Binary alloy on the fcc lattice, with V₁, V₂, W₁ and W₂

The infinite fcc lattice consists of the integer points (x, y, z) with x + y + z even, with metric R² = x² + y² + z². Each site has an occupation n = 0 or 1, and H = Σ V nᵢnⱼ + Σ W nᵢnⱼnₖ, counting each pair once, with couplings labelled by symmetry class. A solute atom has n = 1, and a host atom n = 0. W₁ acts on every image of the equilateral triangle (0,0,0), (1,1,0), (1,0,1) (8 per site). W₂ acts on every image of the right triangle (0,0,0), (2,0,0), (1,1,0) (12 per site).

class | R² | example | pairs per site
1 | 2 | (0,0,0) to (1,1,0) | 6
2 | 4 | (0,0,0) to (2,0,0) | 3

Bound the least energy per site E₀ at each concentration θ from 0 to 1, for (V₁, V₂, W₁, W₂) = (5, 3, −3, 2), (3, 1, 1, 1), (8, 2, 1, −1), (8, 4, −1, 2) and (10, 5, 4, −1).

With spatial averages θ = ⟨n⟩, P = ⟨nᵢnⱼ⟩ and T = ⟨nᵢnⱼnₖ⟩, the energy per site is E = 6V₁P₁ + 3V₂P₂ + 8W₁T₁ + 12W₂T₂. An inequality that holds in every state of a small cluster can be averaged over all the cluster's symmetry images. That makes it a linear constraint on these moments in any configuration, periodic or not. Below, a, b, c, … are the values on a cluster's sites, in order, and brackets give the classes of their pairs. Coexisting domains of two structures attain the chord between their points (θ, E). Kanamori's method proves a chord to be E₀ by writing E minus the chord as a sum of nonnegative terms.

For (5, 3, −3, 2), E = 30P₁ + 9P₂ − 24T₁ + 24T₂. A search of periodic cells suggests these structures, with moments (θ, P₁, P₂, T₁, T₂):
I: the pure host; (0, 0, 0, 0, 0); E = 0
II: solute atoms only where 3x + 5y − z ≡ 0 mod 12 (6-site cell, space group C2/m); (1/6, 0, 0, 0, 0); E = 0
III: solute atoms only where x + y − z ≡ 0 mod 4 (2-site cell, L1₁ order); (1/2, 1/4, 0, 1/8, 0); E = 9/2
IV: host atoms only where 3x + 5y − z ≡ 0, 4 mod 12 (6-site cell, space group C2/m); (2/3, 5/12, 1/3, 1/4, 1/6); E = 27/2
V: host atoms only where 3x + 5y − z ≡ 0 mod 12 (6-site cell, space group C2/m); (5/6, 2/3, 2/3, 1/2, 1/2); E = 26
VI: the pure solute; (1, 1, 1, 1, 1); E = 39

On the tetrahedron a (0,0,0), b (2,0,0), c (1,1,0), d (1,0,1) [cd in class 1; abc, abd in T₂; acd, bcd in T₁], ⟨abc(1−d) + abd(1−c) + 2cd(1−a)(1−b)⟩ = 2P₁ − 4T₁ + 2T₂, so L₁ = P₁ − 2T₁ + T₂ ≥ 0.
Chord I–II is exact, as E = 12L₁ + 18P₁ + 9P₂ + 12T₂ ≥ 0.
On the regular octahedron a (1,0,−1), b (1,−1,0), c (0,0,0), d (2,0,0), e (1,1,0), f (1,0,1), add these lines, whose means follow the arrows:
  −6(a + b + c + d + e + f) → −36θ
  6(ab + ac + ad + ae + bc + bd + bf + ce + cf + de + df + ef) → 72P₁
  6(af + be + cd) → 18P₂
  −6(abc + abd + ace + ade + bcf + bdf + cef + def) → −48T₁
  −(abe + abf + acd + acf + adf + aef + bcd + bce + bde + bef + cde + cdf) → −12T₂
Over 2⁶ states the least sum is −6, so L₂ = 1 − 6θ + 12P₁ + 3P₂ − 8T₁ − 2T₂ ≥ 0.
Chord II–III is exact, as E − ((27/2)θ − 9/4) = 3L₁ + (9/4)L₂ + (9/4)P₂ + (51/2)T₂ ≥ 0.
On (0,0,0), (2,0,0) [in class 2], L₃ = ⟨(1−a)(1−b)⟩ = 1 − 2θ + P₂ ≥ 0.
On (0,0,0), (2,0,0), (1,1,0) [ac, bc in class 1; abc in T₂], L₄ = ⟨c(1−a)(1−b)⟩ = θ − 2P₁ + T₂ ≥ 0.
On the square a (1,−1,0), b (0,0,0), c (2,0,0), d (1,1,0), add:
  a + b + c + d → 4θ
  −2(ab + ac + bd + cd) → −8P₁
  −2(ad + bc) → −4P₂
  3(abc + abd + acd + bcd) → 12T₂
Over 2⁴ states the least sum is 0, so L₅ = θ − 2P₁ − P₂ + 3T₂ ≥ 0.
On a (1,−1,0), b (0,0,0), c (2,0,0), d (1,1,0), e (1,0,1), add:
  −2(a + b + c + d) − 3e → −11θ
  2(ae + be + ce + de) + ab + ac + bd + cd → 12P₁
  ad + bc → 2P₂
  −(abe + ace + bde + cde) → −4T₁
  −(ade + bce) → −2T₂
Over 2⁵ states the least sum is −3, so L₆ = 3 − 11θ + 12P₁ + 2P₂ − 4T₁ − 2T₂ ≥ 0.
Chord III–IV is exact, as E − (54θ − 45/2) = (9/2)L₃ + (27/2)L₄ + (15/2)L₅ + 6L₆ ≥ 0.
On (0,0,0), (1,1,0), (1,0,1) [all pairs in class 1; abc in T₁], L₇ = ⟨(1−a)(1−b)(1−c)⟩ = 1 − 3θ + 3P₁ − T₁ ≥ 0.
On the regular octahedron a (1,0,−1), b (1,−1,0), c (0,0,0), d (2,0,0), e (1,1,0), f (1,0,1) [ab, ac, ad, ae, bc, bd, bf, ce, cf, de, df, ef in class 1; af, be, cd in 2], the integer N = a+b+c+d+e+f has ⟨N⟩ = 6θ and ⟨N²⟩ = 6θ + 24P₁ + 6P₂, so (N−4)(N−5) ≥ 0 gives L₈ = 10 − 24θ + 12P₁ + 3P₂ ≥ 0.
Chord IV–V is exact, as E − (75θ − 73/2) = (15/2)L₃ + 24L₄ + 24L₇ + (1/2)L₈ ≥ 0.
On (0,0,0), (1,1,0) [in class 1], L₉ = ⟨(1−a)(1−b)⟩ = 1 − 2θ + P₁ ≥ 0.
Chord V–VI is exact, as E − (78θ − 39) = 9L₃ + 24L₄ + 24L₇ + 6L₉ ≥ 0.

The formation energies E − 39θ are −13/2 (II), −15 (III), −25/2 (IV) and −13/2 (V). A linear program at fixed θ also bounds E₀, starting from the range that the one-site moment leaves each term alone (Fréchet's inequalities). The table gives its bound at the θ of II, III, IV and V as larger clusters are admitted, and the worst gap there, relative to the 21/4 by which III beats a random arrangement with the same θ, which has E = 39/4.

θ | 1/6 | 1/2 | 2/3 | 5/6 | gap
each term alone (Fréchet) | −4 | −12 | −3 | 18 | 314%
plus L on ≤ 3 sites | −4 | 3/2 | 13 | 26 | 76%
plus L on ≤ 4 sites | 0 | 18/5 | 27/2 | 26 | 17%
plus L on ≤ 5 sites | 0 | 9/2 | 27/2 | 26 | 0
plus L on ≤ 6 sites | 0 | 9/2 | 27/2 | 26 | 0

For (3, 1, 1, 1), E = 18P₁ + 3P₂ + 8T₁ + 12T₂. The candidates are:
I: θ = 0, E = 0
II: θ = 1/6, E = 0
VII: solute atoms only where 2x + z ≡ 0 mod 4 (4-site cell, D0₂₂ order); (1/4, 0, 1/6, 0, 0); E = 1/2
VIII: solute atoms only where x − z ≡ 0 mod 3 (3-site cell, space group Immm); (1/3, 1/18, 1/9, 0, 0); E = 4/3
IX: solute atoms only where 2x + z ≡ 0, 1 mod 4 (4-site cell, chalcopyrite-like order); (1/2, 1/6, 1/3, 0, 1/12); E = 5
X: host atoms only where x − z ≡ 0 mod 3 (3-site cell, space group Immm); (2/3, 7/18, 4/9, 1/6, 2/9); E = 37/3
XI: host atoms only where 2x + z ≡ 0 mod 4 (4-site cell, D0₂₂ order); (3/4, 1/2, 2/3, 1/4, 5/12); E = 18
V: θ = 5/6, E = 24
VI: θ = 1, E = 41

Chord I–II is exact, as E = 18P₁ + 3P₂ + 8T₁ + 12T₂ ≥ 0.
Chord II–VII is exact, as E − (6θ − 1) = L₂ + 6P₁ + 16T₁ + 14T₂ ≥ 0.
On the regular tetrahedron a (0,0,0), b (1,1,0), c (1,0,1), d (0,1,1) [all pairs in class 1], N = a+b+c+d has ⟨N⟩ = 4θ and ⟨N²⟩ = 4θ + 12P₁, so (N−1)(N−2) ≥ 0 gives L₁₀ = 1 − 4θ + 6P₁ ≥ 0.
Chord VII–VIII is exact, as E − (10θ − 2) = L₂ + L₁₀ + 16T₁ + 14T₂ ≥ 0.
On the sites of L₈, N = a+b+c+d+e+f has ⟨N⟩ = 6θ and ⟨N²⟩ = 6θ + 24P₁ + 6P₂, so (N−2)(N−3) ≥ 0 gives L₁₁ = 1 − 4θ + 4P₁ + P₂ ≥ 0.
On the sites of L₂, add:
  a + b + c + d + e + f → 6θ
  −2(ab + ac + ad + ae + bc + bd + bf + ce + cf + de + df + ef) → −24P₁
  −2(af + be + cd) → −6P₂
  3(abc + abd + ace + ade + bcf + bdf + cef + def) → 24T₁
  3(abe + abf + acd + acf + adf + aef + bcd + bce + bde + bef + cde + cdf) → 36T₂
Over 2⁶ states the least sum is 0, so L₁₂ = θ − 4P₁ − P₂ + 4T₁ + 6T₂ ≥ 0.
Chord VIII–IX is exact, as E − (22θ − 6) = L₁₀ + 5L₁₁ + 2L₁₂ ≥ 0.
On the regular tetrahedron a (0,0,0), b (1,1,0), c (1,0,1), d (0,1,1), add:
  a + b + c + d → 4θ
  −2(ab + ac + ad + bc + bd + cd) → −12P₁
  3(abc + abd + acd + bcd) → 12T₁
Over 2⁴ states the least sum is 0, so L₁₃ = θ − 3P₁ + 3T₁ ≥ 0.
On the sites of L₈, N = a+b+c+d+e+f has ⟨N⟩ = 6θ and ⟨N²⟩ = 6θ + 24P₁ + 6P₂, so (N−3)(N−4) ≥ 0 gives L₁₄ = 2 − 6θ + 4P₁ + P₂ ≥ 0.
On the sites of L₂, add:
  3(a + b + c + d + e + f) → 18θ
  −4(ab + ac + ad + ae + bc + bd + bf + ce + cf + de + df + ef) → −48P₁
  −4(af + be + cd) → −12P₂
  3(abc + abd + ace + ade + bcf + bdf + cef + def) → 24T₁
  3(abe + abf + acd + acf + adf + aef + bcd + bce + bde + bef + cde + cdf) → 36T₂
Over 2⁶ states the least sum is 0, so L₁₅ = 3θ − 8P₁ − 2P₂ + 4T₁ + 6T₂ ≥ 0.
Chord IX–X is exact, as E − (44θ − 17) = 3L₇ + L₁₃ + 7L₁₄ + 2L₁₅ ≥ 0.
On (0,0,0), (2,0,0), (1,1,0) [ac, bc in 1; ab in 2; abc in T₂], L₁₆ = ⟨(1−a)(1−b)(1−c)⟩ = 1 − 3θ + 2P₁ + P₂ − T₂ ≥ 0.
On the sites of L₂, add:
  8(a + b + c + d + e + f) → 48θ
  −6(ab + ac + ad + ae + bc + bd + bf + ce + cf + de + df + ef) → −72P₁
  −16(af + be + cd) → −48P₂
  abc + abd + ace + ade + bcf + bdf + cef + def → 8T₁
  6(abe + abf + acd + acf + adf + aef + bcd + bce + bde + bef + cde + cdf) → 72T₂
Over 2⁶ states the least sum is 0, so L₁₇ = 6θ − 9P₁ − 6P₂ + T₁ + 9T₂ ≥ 0.
Chord X–XI is exact, as E − (68θ − 33) = L₁₃ + 33L₁₆ + 5L₁₇ ≥ 0.
On the sites of L₇, ⟨a(1−b)(1−c) + b(1−a)(1−c) + c(1−a)(1−b)⟩ = 3θ − 6P₁ + 3T₁, so L₁₈ = θ − 2P₁ + T₁ ≥ 0.
Chord XI–V is exact, as E − (72θ − 36) = 3L₈ + 6L₁₆ + 2L₁₇ + 6L₁₈ ≥ 0.
Chord V–VI is exact, as E − (102θ − 61) = 3L₃ + 12L₄ + 58L₉ + 8L₁₈ ≥ 0.
The formation energies E − 41θ are −41/6 (II), −39/4 (VII), −37/3 (VIII), −31/2 (IX), −15 (X), −51/4 (XI) and −61/6 (V). At θ = 2/3 the linear program's bound, with Fréchet's inequalities always kept, drops from 37/3 to 12 without L₁₃. No other single L matters there.

For (8, 2, 1, −1), E = 48P₁ + 6P₂ + 8T₁ − 12T₂. The candidates are:
I: θ = 0, E = 0
II: θ = 1/6, E = 0
VII: θ = 1/4, E = 1
VIII: θ = 1/3, E = 10/3
XII: solute atoms only where y ≡ 0 mod 2 (2-site cell, L1₀ order); (1/2, 1/6, 1/2, 0, 1/6); E = 9
XIII: host atoms only at (0,0,0), with periods (2,0,0), (0,2,0), (0,0,2) (4-site cell, L1₂ order); (3/4, 1/2, 3/4, 1/4, 1/2); E = 49/2
VI: θ = 1, E = 50

On the sites of L₄, ⟨ac(1−b) + bc(1−a)⟩ = 2P₁ − 2T₂, so L₁₉ = P₁ − T₂ ≥ 0.
Chord I–II is exact, as E = 12L₁₉ + 36P₁ + 6P₂ + 8T₁ ≥ 0.
Chord II–VII is exact, as E − (12θ − 2) = 2L₂ + 8L₁₉ + 16P₁ + 24T₁ ≥ 0.
On the sites of L₂, add:
  −8(a + b + c + d + e + f) → −48θ
  8(ab + ac + ad + ae + bc + bd + bf + ce + cf + de + df + ef) → 96P₁
  8(af + be + cd) → 24P₂
  −(abc + abd + ace + ade + bcf + bdf + cef + def) → −8T₁
  −6(abe + abf + acd + acf + adf + aef + bcd + bce + bde + bef + cde + cdf) → −72T₂
Over 2⁶ states the least sum is −8, so L₂₀ = 1 − 6θ + 12P₁ + 3P₂ − T₁ − 9T₂ ≥ 0.
Chord VII–VIII is exact, as E − (28θ − 6) = (6/7)L₂ + 4L₁₀ + (8/7)L₂₀ + 16T₁ ≥ 0.
On the sites of L₂, add:
  −6(a + b + c + d + e + f) → −36θ
  4(ab + ac + ad + ae + bc + bd + bf + ce + cf + de + df + ef) → 48P₁
  4(af + be + cd) → 12P₂
  −(abc + abd + ace + ade + bcf + bdf + cef + def) → −8T₁
  −2(abe + abf + acd + acf + adf + aef + bcd + bce + bde + bef + cde + cdf) → −24T₂
Over 2⁶ states the least sum is −8, so L₂₁ = 2 − 9θ + 12P₁ + 3P₂ − 2T₁ − 6T₂ ≥ 0.
Chord VIII–XII is exact, as E − (34θ − 8) = 4L₁₀ + 2L₂₁ + 12T₁ ≥ 0.
Chord XII–XIII is exact, as E − (62θ − 22) = 18L₇ + 10L₁₃ + 2L₂₁ ≥ 0.
Chord XIII–VI is exact, as E − (102θ − 52) = 46L₉ + 6L₁₆ + 8L₁₈ + 6L₁₉ ≥ 0.
The formation energies E − 50θ are −25/3 (II), −23/2 (VII), −40/3 (VIII), −16 (XII) and −13 (XIII).

For (8, 4, −1, 2), E = 48P₁ + 12P₂ − 8T₁ + 24T₂. The candidates are:
I: θ = 0, E = 0
II: θ = 1/6, E = 0
VIII: θ = 1/3, E = 4
III: θ = 1/2, E = 11
IV: θ = 2/3, E = 26
V: θ = 5/6, E = 48
VI: θ = 1, E = 76

Chord I–II is exact, as E = 4L₁ + 44P₁ + 12P₂ + 20T₂ ≥ 0.
Chord II–VIII is exact, as E − (24θ − 4) = 4L₂ + 24T₁ + 32T₂ ≥ 0.
Chord VIII–III is exact, as E − (42θ − 10) = L₂ + 9L₁₁ + 26T₂ ≥ 0.
Chord III–IV is exact, as E − (90θ − 34) = (20/3)L₃ + (28/3)L₅ + 2L₆ + (32/3)L₁₄ ≥ 0.
Chord IV–V is exact, as E − (132θ − 62) = 18L₃ + (32/3)L₇ + (10/3)L₈ + (8/3)L₁₇ ≥ 0.
Chord V–VI is exact, as E − (168θ − 92) = 12L₃ + 24L₄ + 8L₇ + 72L₉ ≥ 0.
The formation energies E − 76θ are −38/3 (II), −64/3 (VIII), −27 (III), −74/3 (IV) and −46/3 (V).

For (10, 5, 4, −1), E = 60P₁ + 15P₂ + 32T₁ − 12T₂. The candidates are:
I: θ = 0, E = 0
II: θ = 1/6, E = 0
VIII: θ = 1/3, E = 5
IX: θ = 1/2, E = 14
X: θ = 2/3, E = 98/3
XI: θ = 3/4, E = 43
V: θ = 5/6, E = 60
VI: θ = 1, E = 95

Chord I–II is exact, as E = 12L₁₉ + 48P₁ + 15P₂ + 32T₁ ≥ 0.
Chord II–VIII is exact, as E − (30θ − 5) = (33/7)L₂ + (2/7)L₂₀ + 70T₁ ≥ 0.
Chord VIII–IX is exact, as E − (54θ − 13) = 9L₁₁ + 2L₂₁ + 36T₁ ≥ 0.
On the sites of L₂, add:
  −6(a + b + e + f) − 9(c + d) → −42θ
  4(ac + ad + bc + bd + ce + cf + de + df) + 2(ab + ae + bf + ef) → 40P₁
  6cd + 2(af + be) → 10P₂
  −(abc + abd + ace + ade + bcf + bdf + cef + def) → −8T₁
  −(acf + adf + bce + bde) − 2(acd + bcd + cde + cdf) → −12T₂
Over 2⁶ states the least sum is −12, so L₂₂ = 6 − 21θ + 20P₁ + 5P₂ − 4T₁ − 6T₂ ≥ 0.
Chord IX–X is exact, as E − (112θ − 42) = 20L₇ + 20L₁₃ + 5L₁₄ + 2L₂₂ ≥ 0.
Chord X–XI is exact, as E − (124θ − 50) = 29L₇ + 20L₁₃ + 21L₁₆ + L₁₇ ≥ 0.
Chord XI–V is exact, as E − (204θ − 110) = 89L₉ + 21L₁₆ + L₁₇ + 31L₁₈ ≥ 0.
Chord V–VI is exact, as E − (210θ − 115) = 3L₃ + 100L₉ + 12L₁₆ + 32L₁₈ ≥ 0.
The formation energies E − 95θ are −95/6 (II), −80/3 (VIII), −67/2 (IX), −92/3 (X), −113/4 (XI) and −115/6 (V). At θ = 3/4 the linear program's bound drops from 43 to 257/6 without L₁₆. No other single L matters there.

The searches whose results were kept took 3 s.